The Hartree–Fock weight in 4-nitrophenolate, from energy moments

4-Nitrophenolate, C₆H₄NO₃⁻, has the SMILES [O-]c1ccc([N+](=O)[O-])cc1, whose order numbers its heavy atoms. It is held planar, with these (y, z) in Å: O1 (0, −3.22), C2 (0, −1.97), C3 (1.23, −1.18), C4 (1.22, 0.19), C5 (0, 0.91), N6 (0, 2.32), O7 (1.09, 2.93), O8 (−1.10, 2.93), C9 (−1.22, 0.19), C10 (−1.23, −1.18). Hydrogens lie on the outer bisectors, with C–H = 1.09 Å. Ĥ is the Coulomb Hamiltonian of 8 of its 12 valence π electrons (64 electrons in all are frozen) in 8 orbitals: π₃² π₄² π₅² π₆² of Hartree–Fock (RHF) in 6-31G, and the 4 virtual π combinations closest to the STO-3G space. Its rounded integrals define a finite-basis problem, not the continuum one. Energies are in mEh, with totals counted from E(RHF) = −508.258 Eh. The Fock levels are π₃ −308 (32% on O1), π₄ −291 (51% on O8), π₅ −222 (25% each on C10 and C3), π₆ −130 (27% on C5), π₇ 246 (34% on N6), π₈ 381, π₉ 414 (31% on C2) and π₁₀ 594 (21% on C2). Percentages are uncertified weights of orbitals on atoms and, below, of vectors in excitations i → a of the RHF determinant (only the largest are listed).

ψ is the lowest of 1764 ¹A′ states (in Cs), with energy E₀. Bound w = |⟨Φ|ψ⟩|², for the RHF determinant Φ, from its Lanczos coefficients a_k (diagonal) and b_k, which encode its energy moments, and a sharp floor under the second level. Bounds are rounded outwards. Widths are taken from the printed bounds; other table entries, intermediate steps and diagnostics use unrounded values.

As exceptions, (V/D)², the share of the variance and the share of the slack come from the printed numbers.

The second ¹A′ level (77% π₆ → π₇), rounded down, is β = 116. A verified Cholesky factorization of Ĥ − β plus a rank-one term proves that only ψ lies below it (this step needs the whole matrix, and is not timed below). So w is Φ's whole weight below 116. These are the heaviest excitations in ψ, each with the norm V and mean energy D of its part of ĤΦ, and the first-order weight (V/D)² (all uncertified):
excitation | coupling V | energy D | (V/D)² | weight in ψ
π₄² → π₇² | 100 | 726 | 0.019 | 0.021
π₅² → π₈² | 81 | 719 | 0.013 | 0.011
π₄² → π₇ π₉ | 59 | 1113 | 0.0028 | 0.0054
π₆² → π₉² | 54 | 706 | 0.0059 | 0.0044
π₆² → π₇² | 47 | 564 | 0.0069 | 0.0043

Their V² make up 46% of the variance, b₁² = 234.73². With a₁ = 0, Cantelli's inequality gives w ≥ 116²/(116² + 234.73²) ≈ 0.196. Next, a₂ = 855.69, so the Ritz values are 427.845 ∓ √(427.845² + 234.73²) = −60.16 and 915.85. As E₀ is below the first, averaging (Ĥ − 915.85)² in Φ gives w ≤ (234.73² + 915.85²)/976.01² ≈ 0.939 (Gauss). For the other side, the pivots of the Lanczos matrix minus β start from d₁ = −116, with d₂ = 855.69 − 116 + 234.73²/116 = 1214.7. Closing the chain with a* = β + b₂²/d₂ = 116 + 381.64²/1214.7 = 235.9 makes β an eigenvalue, with the levels −103.8, 116 and 1079.4 (Gauss–Radau) and the lowest eigenvector (1, −0.4422, 0.4968). No spectrum with these moments has less weight below β (Chebyshev–Markov–Stieltjes), so w ≥ 1/(1 + 0.4422² + 0.4968²) ≈ 0.693.

Repeating this for 10 steps (15 ms to find a_k and b_k), the lowest levels also enclose E₀ (Lehmann, Ritz). The last column uses the uncertified w = 0.91161:
k | a_k | b_k | d_k | a* | E₀ ≥ | E₀ ≤ | w ≥ | w ≤ | width/(1 − w)
1 | 0 | 235 | −116 | −359 | −475.0 | 0 | 0.196 | 1 | 9.1
2 | 856 | 382 | 1215 | 236 | −103.9 | −60.1 | 0.693 | 0.939 | 2.8
3 | 1487 | 593 | 1251 | 397 | −73.5 | −66.5 | 0.866 | 0.922 | 0.63
4 | 1636 | 851 | 1238 | 701 | −69.6 | −67.5 | 0.898 | 0.918 | 0.23
5 | 1724 | 884 | 1023 | 880 | −68.72 | −67.99 | 0.9067 | 0.9148 | 0.092
6 | 1796 | 864 | 916 | 931 | −68.49 | −68.19 | 0.9094 | 0.9132 | 0.043
7 | 1861 | 801 | 930 | 807 | −68.39 | −68.28 | 0.9106 | 0.9123 | 0.019
8 | 1978 | 907 | 1171 | 819 | −68.349 | −68.310 | 0.91123 | 0.91192 | 0.0078
9 | 2080 | 1119 | 1261 | 1108 | −68.336 | −68.318 | 0.91147 | 0.91179 | 0.0036
10 | 2271 | 1212 | 1163 | 1380 | −68.3309 | −68.3230 | 0.91155 | 0.91172 | 0.0019

At k = 3, 81% of the slack is in the lower bound, whose spectrum puts 0.068 at 116. The true second level has 0.0015, and the heaviest excited levels have 0.0074 at 616 (19% π₅² → π₈²), 0.010 at 666 (30% π₄² → π₇²) and 0.0086 at 680 (18% π₃ π₅ → π₈ π₉), uncertified. Lowering β to 24 or −31 would leave w ≥ 0.757 or 0.398. Knowing E₀ = −68.33 would give Eckart's w ≥ 116/184.33 ≈ 0.629, and Gordon's w ≤ 1/(1 + (68.33/234.73)²) ≈ 0.922, and then [0.882, 0.916] at k = 2, [0.9065, 0.9132] at k = 3 and [0.9099, 0.9123] at k = 4.